Two-dimensional H⁻ in a trap, antisymmetric: a moment bootstrap for the energy, and which identities to add

Electrons 1 and 2 move in the xy plane around a fixed nucleus of charge 1. Their distances from it are a and b, and from each other u, and ∇ acts on the coordinates of both. A harmonic trap of frequency 3 pulls both towards the nucleus. E is the lowest level with orbital angular momentum 0 whose spatial wave function is antisymmetric in 1 and 2 and even under y → −y. In atomic units
  H = −∇²/2 + V, with V = −1/a − 1/b + 1/u + 9a²/2 + 9b²/2.
A large variational calculation gives E ≈ 6.77930 (computed). The task is to prove a lower bound without a basis set.

Use Hylleraas's coordinates s = a + b, t = a − b and u. Let p = ab, and let c = (a² + b² − u²)/(2ab) be the cosine of the angle at the nucleus. So V = 1/u − s/p + 9s²/4 + 9t²/4, and the configurations are |t| ≤ u ≤ s. The lowest state is unique and has no nodes beyond those that its symmetry forces, so it is χ times a function of s, t and u that is even in t, where χ = st. As ∇²χ = 0, ∇²(χf) = χΔf, where Δf = ∇²f + 2∇χ·∇f/χ. Then
  |∇s|² = 2, |∇t|² = 2, |∇u|² = 2, ∇s·∇t = 0, ∇s·∇u = s(1 − c)/u, ∇t·∇u = t(1 + c)/u, Δs = 4/s + s/p, Δt = 4/t − t/p, Δu = 6/u.

Let ψ be the lowest state, ⟨X⟩ the mean of X with weight |ψ|², and g = ∇ ln(ψ/χ). For any function f, ⟨f(H − E)⟩ = 0, which after integrating by parts reads
  ⟨f|g|²/2 + f(V − E) − Δf/4⟩ = 0.
For any vector field Y, integrating by parts gives
  ⟨Y·g + div Y/2⟩ = 0,
where div includes the weight |χ|², so that div(h∇v) = ∇h·∇v + hΔv. Here Y and ∇f must stay bounded near the charges, have no jumps, and grow at most like a power, so that no boundary term is left. The bootstrap keeps a few of these identities, forgets that they come from a wave function, and allows any probability distribution of the configuration and of g that satisfies them. The bound is the lowest energy of any allowed distribution. An identity that this distribution already satisfies can't improve it alone. One that it violates may not either, if other distributions tie with it. To prove a bound, add the identities with multipliers, so that f and Y become sums, and κ multiplies the virial theorem, ⟨|g|²/2 − V′/2⟩ = 0, where V′ is the derivative of V with respect to a dilation, which multiplies each term by its degree in length. Completing the square in g gives
  ⟨f(V − E) − κV′/2 − Δf/4 + div Y/2 − |Y|²/(2(f + κ))⟩ ≤ 0, provided that f ≥ 0 and f + κ ≥ 0.
So if the function in these brackets is nowhere negative with E₀ in place of E, then (E − E₀)⟨f⟩ ≥ 0, and E ≥ E₀. “Proved” means that this was verified rigorously for all configurations by Bernstein subdivision. Proved bounds are rounded down, and the gaps and their percentages come from the bounds and E as printed. Limits are for ε → 0⁺, and a vanishing probability can still add to a mean that is large there. The distributions are rounded, so they meet even the kept identities only to within about 3% of their terms.

Each round scans a list of 25 simple identities for single additions, taking each f with its matching Y. It also looks for groups, by adding all the identities up to some degree and, if they gain, dropping the least useful in turn. It sets aside additions that gain too little, are numerically doubtful, or would bring more than 8 new identities or 20 in all. Of the rest it keeps the one with the largest estimate of ln(old gap/new gap)/(n + 1), even if another has a better bound. Here n is the number of identities added, and the gap is to the computed E. Any other additions shown are picked afterwards, and only if their bounds are worse and don't nearly tie. The tests on the distributions also come afterwards, and play no part in the choice.

Start with (1) and (2):
  (1) f = 1: ⟨|g|²⟩/2 + ⟨1/u⟩ − ⟨s/p⟩ + 9⟨s²⟩/4 + 9⟨t²⟩/4 − E = 0.
  (2) Y = ∇s: ⟨∇s·g⟩ + 2⟨1/s⟩ + ⟨s/p⟩/2 = 0.
With f = 1 and Y = 2∇s, E ≥ 3.2 is proved, which leaves a gap of 3.6 to the computed E.
The allowed distribution with the lowest energy is about this one (computed), which no wave function has:
  probability 1 at s = 1.03, t = 0, u = 1.03 (in line on opposite sides of the nucleus), with g = −2∇s
  probability 0.14ε at s = 1 + ε, t = 1, u = 1 (electron 2 at the nucleus, in line on the same side of the nucleus), with g = −2∇s

Round 1. Some of the candidate identities, tested on this distribution with E = 3.2:
  (3) Y = ∇u: ⟨∇u·g⟩ + 3⟨1/u⟩ = 0.
    Here the left side is −4.00 + 2.91 ≈ −1.09.
  (4) Y = t∇t: ⟨t∇t·g⟩ + 3 − ⟨t²/p⟩/2 = 0.
    Here the left side is 0 + 3.00 − 0.14 ≈ 2.86.
  (5) Y = s∇u: ⟨s∇u·g⟩ + ⟨s(7 − c)/u⟩/2 = 0.
    Here the left side is −4.12 + 4.00 ≈ −0.12.
  (6) The virial theorem, from ⟨[H, G]⟩ = 0 for the generator G of dilations: ⟨|g|²⟩/2 + ⟨1/u⟩/2 − ⟨s/p⟩/2 − 9⟨s²⟩/4 − 9⟨t²⟩/4 = 0.
    Here the left side is 4.00 + 0.49 − 2.08 − 2.39 + 0 ≈ 0.02.
  (7) Y = u∇s: ⟨u∇s·g⟩ + ⟨s(1 − c)/u⟩/2 + 2⟨u/s⟩ + ⟨su/p⟩/2 = 0.
    Here the left side is −4.12 + 1.00 + 2.00 + 2.14 ≈ 1.02.
Adding identities to those kept so far would give (computed):
  (5): no gain (meaning under about 1% of what is left to gain)
  (6): no gain
  (3), (4) and (7): E ≥ 5.4
  (3): E ≥ 3.4
Keep (3), (4) and (7). Leaving one of them out would give, for example (computed):
  (3) and (4) alone: E ≥ 3.4
  (3) and (7) alone: E ≥ 3.6
With f = 1 and Y = (2 + 0.8u)∇s + 0.8t∇t − 0.2∇u, E ≥ 5.37 is proved, which leaves a gap of 1.4.
The allowed distribution with the lowest energy is about this one (computed), which no wave function has:
  probability 0.56 at s = 1.077, t = 0.773, u = 0.773 (in line on the same side of the nucleus), with g = −2.62∇s − 0.62∇t + 0.2∇u
  probability 0.44 at s = 1.47, t = 0, u = 1.47 (in line on opposite sides of the nucleus), with g = −3.18∇s + 0.2∇u
  probability 0.94ε at s = 0.3 + ε, t = 0.3, u = 0.3 (electron 2 at the nucleus, in line on the same side of the nucleus), with g = −2.24∇s − 0.24∇t + 0.2∇u
  probability 0.23ε at s = 5 + ε, t = 5, u = 5 (electron 2 at the nucleus, in line on the same side of the nucleus), with g = −6∇s − 4∇t + 0.2∇u

Round 2. Some of the candidate identities, tested on this distribution with E = 5.37:
  (8) Y = s∇s: ⟨s∇s·g⟩ + 3 + ⟨s²/p⟩/2 = 0.
    Here the left side is −7.02 + 3.00 + 4.62 ≈ 0.60.
  (9) f = s: ⟨s|g|²⟩/2 − ⟨1/s⟩ + ⟨s/u⟩ − ⟨s/p⟩/4 − ⟨s²/p⟩ + 9⟨s³⟩/4 + 9⟨st²⟩/4 − E⟨s⟩ = 0.
    Here the left side is 9.99 − 0.82 + 1.22 − 1.96 − 9.24 + 4.72 + 0.81 − 6.71 ≈ −1.99.
  (10) f = t²: ⟨t²|g|²⟩/2 − 3 + ⟨t²/u⟩ + ⟨t²/p⟩/2 − ⟨st²/p⟩ + 9⟨s²t²⟩/4 + 9⟨t⁴⟩/4 − E⟨t²⟩ = 0.
    Here the left side is 2.4 − 3.0 + 0.4 + 2.6 − 14.2 + 0.9 + 0.4 − 1.8 ≈ −12.3.
  (11) Y = t²∇s: ⟨t²∇s·g⟩ + 2⟨t²/s⟩ + ⟨st²/p⟩/2 = 0.
    Here the left side is −1.75 + 0.62 + 7.12 ≈ 5.99.
  (12) Y = st∇t: ⟨st∇t·g⟩ + 3⟨s⟩ − ⟨st²/p⟩/2 = 0.
    Here the left side is −0.39 + 3.75 − 7.12 ≈ −3.76.
  (13) Y = s²∇s: ⟨s²∇s·g⟩ + 4⟨s⟩ + ⟨s³/p⟩/2 = 0.
    Here the left side is −9.07 + 5.00 + 9.62 ≈ 5.55.
  (6) as above.
    Here the left side is 7.85 + 0.51 − 3.91 − 3.60 − 0.75 ≈ 0.10.
Adding identities to those kept so far would give (computed):
  (8): E ≥ 5.51
  (8) and (9): E ≥ 5.51
  (6), (8), (9), (10), (11), (12) and (13): E ≥ 6.62
Keep (6), (8), (9), (10), (11), (12) and (13). Leaving one of them out would give, for example (computed):
  (8), (9), (10), (11), (12) and (13) alone: E ≥ 6.53
  (6), (8), (9), (10), (11) and (12) alone: E ≥ 6.18
With f = 1 + 3.2s + 0.44t², Y = (4.31 + 3.7s − 0.3u + 4.4s² + 2.3t²)∇s + (5.8st − 2.55t)∇t − 0.45∇u and κ = 0.7, E ≥ 6.617 is proved, which leaves a gap of 0.16.
The allowed distribution with the lowest energy is about this one (computed), which no wave function has:
  probability 0.36 at s = 1.68, t = 0.91, u = 1.22 (70° apart as seen from the nucleus), with g = −3.29∇s − 0.88∇t + 0.06∇u
  probability 0.36 at s = 0.91, t = 0, u = 0.91 (in line on opposite sides of the nucleus), with g = −2.4∇s + 0.098∇u
  probability 0.28 at s = 1.078, t = 0.922, u = 0.922 (in line on the same side of the nucleus), with g = −2.73∇s − 0.62∇t + 0.081∇u
  probability 0.28ε at s = 0.3 + ε, t = 0.3, u = 0.3 (electron 2 at the nucleus, in line on the same side of the nucleus), with g = −2.2∇s + 0.09∇t + 0.17∇u
  probability 0.2ε at s = 1.2 + ε, t = 1.2, u = 1.2 (electron 2 at the nucleus, in line on the same side of the nucleus), with g = −2.92∇s − 0.86∇t + 0.073∇u
  probability 0.11ε² at s = ε + ε², t = 0, u = ε² (both at the nucleus, in the same direction from the nucleus), with g = −2.54∇s + 0.26∇u
  probability 0.0043ε at s = 0.7 + ε, t = 0.7, u = 0.7 (electron 2 at the nucleus, in line on the same side of the nucleus), with g = −2.4∇s − 0.25∇t + 0.11∇u

Round 3. Some of the candidate identities, tested on this distribution with E = 6.617:
  (14) f = u²: ⟨u²|g|²⟩/2 − 4 + ⟨u⟩ − ⟨su²/p⟩ + 9⟨s²u²⟩/4 + 9⟨t²u²⟩/4 − E⟨u²⟩ = 0.
    Here the left side is 9.51 − 4.00 + 1.02 − 7.04 + 4.58 + 1.45 − 7.09 ≈ −1.57.
  (15) Y = u²∇s: ⟨u²∇s·g⟩ + ⟨s(1 − c)⟩ + 2⟨u²/s⟩ + ⟨su²/p⟩/2 = 0.
    Here the left side is −6.17 + 1.06 + 1.73 + 3.52 ≈ 0.14.
  (16) Y = tu∇t: ⟨tu∇t·g⟩ + ⟨t²(1 + c)/u⟩/2 + 3⟨u⟩ − ⟨t²u/p⟩/2 = 0.
    Here the left side is −0.94 + 0.42 + 3.07 − 2.09 ≈ 0.46.
  (17) f = su: ⟨su|g|²⟩/2 + ⟨s(c − 4)/u⟩/2 − ⟨u/s⟩ + ⟨s⟩ − ⟨su/p⟩/4 − ⟨s²u/p⟩ + 9⟨s³u⟩/4 + 9⟨st²u⟩/4 − E⟨su⟩ = 0.
    Here the left side is 12.1 − 2.3 − 0.9 + 1.2 − 1.8 − 8.3 + 6.0 + 1.9 − 8.7 ≈ −0.8.
  (18) Y = su∇s: ⟨su∇s·g⟩ + ⟨s²(1 − c)/u⟩/2 + 3⟨u⟩ + ⟨s²u/p⟩/2 = 0.
    Here the left side is −7.71 + 0.60 + 3.07 + 4.14 ≈ 0.10.
  (5) as above.
    Here the left side is −4.11 + 4.07 ≈ −0.04.
Adding identities to those kept so far would give (computed):
  (14) and (15): E ≥ 6.625
  (16): E ≥ 6.670
  (17) and (18): no gain
  (5): no gain
Keep (16). With f = 1 + 2.26s + 0.415t², Y = (3.6951 + 2.35s − 0.12u + 3.3s² + 2.1t²)∇s + (−1.74t + 3.8st + 0.7tu)∇t − 0.416∇u and κ = 0.5, E ≥ 6.663 is proved, which leaves a gap of 0.12.
The allowed distribution with the lowest energy is about this one (computed), which no wave function has:
  probability 0.51 at s = 1.58, t = 0.93, u = 1.29 (89° apart as seen from the nucleus), with g = −3.19∇s − 0.88∇t + 0.077∇u
  probability 0.36 at s = 0.874, t = 0, u = 0.685 (103° apart as seen from the nucleus), with g = −2.36∇s + 0.12∇u
  probability 0.13 at s = 0.951, t = 0.696, u = 0.696 (in line on the same side of the nucleus), with g = −2.56∇s − 0.43∇t + 0.11∇u
  probability 0.87ε at s = 1.08 + ε, t = 1.08, u = 1.08 (electron 2 at the nucleus, in line on the same side of the nucleus), with g = −2.8∇s − 0.76∇t + 0.094∇u
  probability 0.5ε at s = 0.7 + ε, t = 0.7, u = 0.7 (electron 2 at the nucleus, in line on the same side of the nucleus), with g = −2.41∇s − 0.3∇t + 0.13∇u
  probability 0.077ε² at s = ε + ε², t = 0, u = ε² (both at the nucleus, in the same direction from the nucleus), with g = −2.46∇s + 0.28∇u

Round 4. Some of the candidate identities, tested on this distribution with E = 6.663:
  (18) as above.
    Here the left side is −7.95 + 0.73 + 2.98 + 4.16 ≈ −0.08.
  (17) as above.
    Here the left side is 12.7 − 2.5 − 0.8 + 1.2 − 1.8 − 8.3 + 6.4 + 2.1 − 8.9 ≈ 0.1.
  (19) f = u: ⟨u|g|²⟩/2 − 3⟨1/u⟩/2 + 1 − ⟨su/p⟩ + 9⟨s²u⟩/4 + 9⟨t²u⟩/4 − E⟨u⟩ = 0.
    Here the left side is 8.85 − 1.78 + 1.00 − 7.08 + 4.30 + 1.38 − 6.63 ≈ 0.04.
  (20) Y = u∇u: ⟨u∇u·g⟩ + 4 = 0.
    Here the left side is −3.75 + 4.00 ≈ 0.25.
  (5) as above.
    Here the left side is −4.65 + 4.37 ≈ −0.28.
  (14) as above.
    Here the left side is 10.3 − 4.0 + 1.0 − 7.2 + 5.2 + 1.7 − 7.2 ≈ −0.2.
  (15) as above.
    Here the left side is −6.42 + 1.18 + 1.59 + 3.58 ≈ −0.07.
Adding identities to those kept so far would give (computed):
  (18): no gain
  (17) and (18): no gain
  (5): E ≥ 6.678
  (5), (19) and (20): E ≥ 6.699
  (14) and (15): no gain
Keep (5), (19) and (20). Leaving one of them out would give, for example (computed):
  (19) and (20) alone: E ≥ 6.671
With f = 1 + 22.9s + 3u + 1.76t², Y = (18.912 + 15.3s + 12.8u + 33s² + 13t²)∇s + (−21.8t + 33.4st + 9tu)∇t + (2.4 − 5s + u)∇u and κ = 5.4, E ≥ 6.696 is proved, which leaves a gap of 0.083.
One more round was tried, but did not end in a better proved bound.

With 16 identities, the gap is 2.3% of the first one.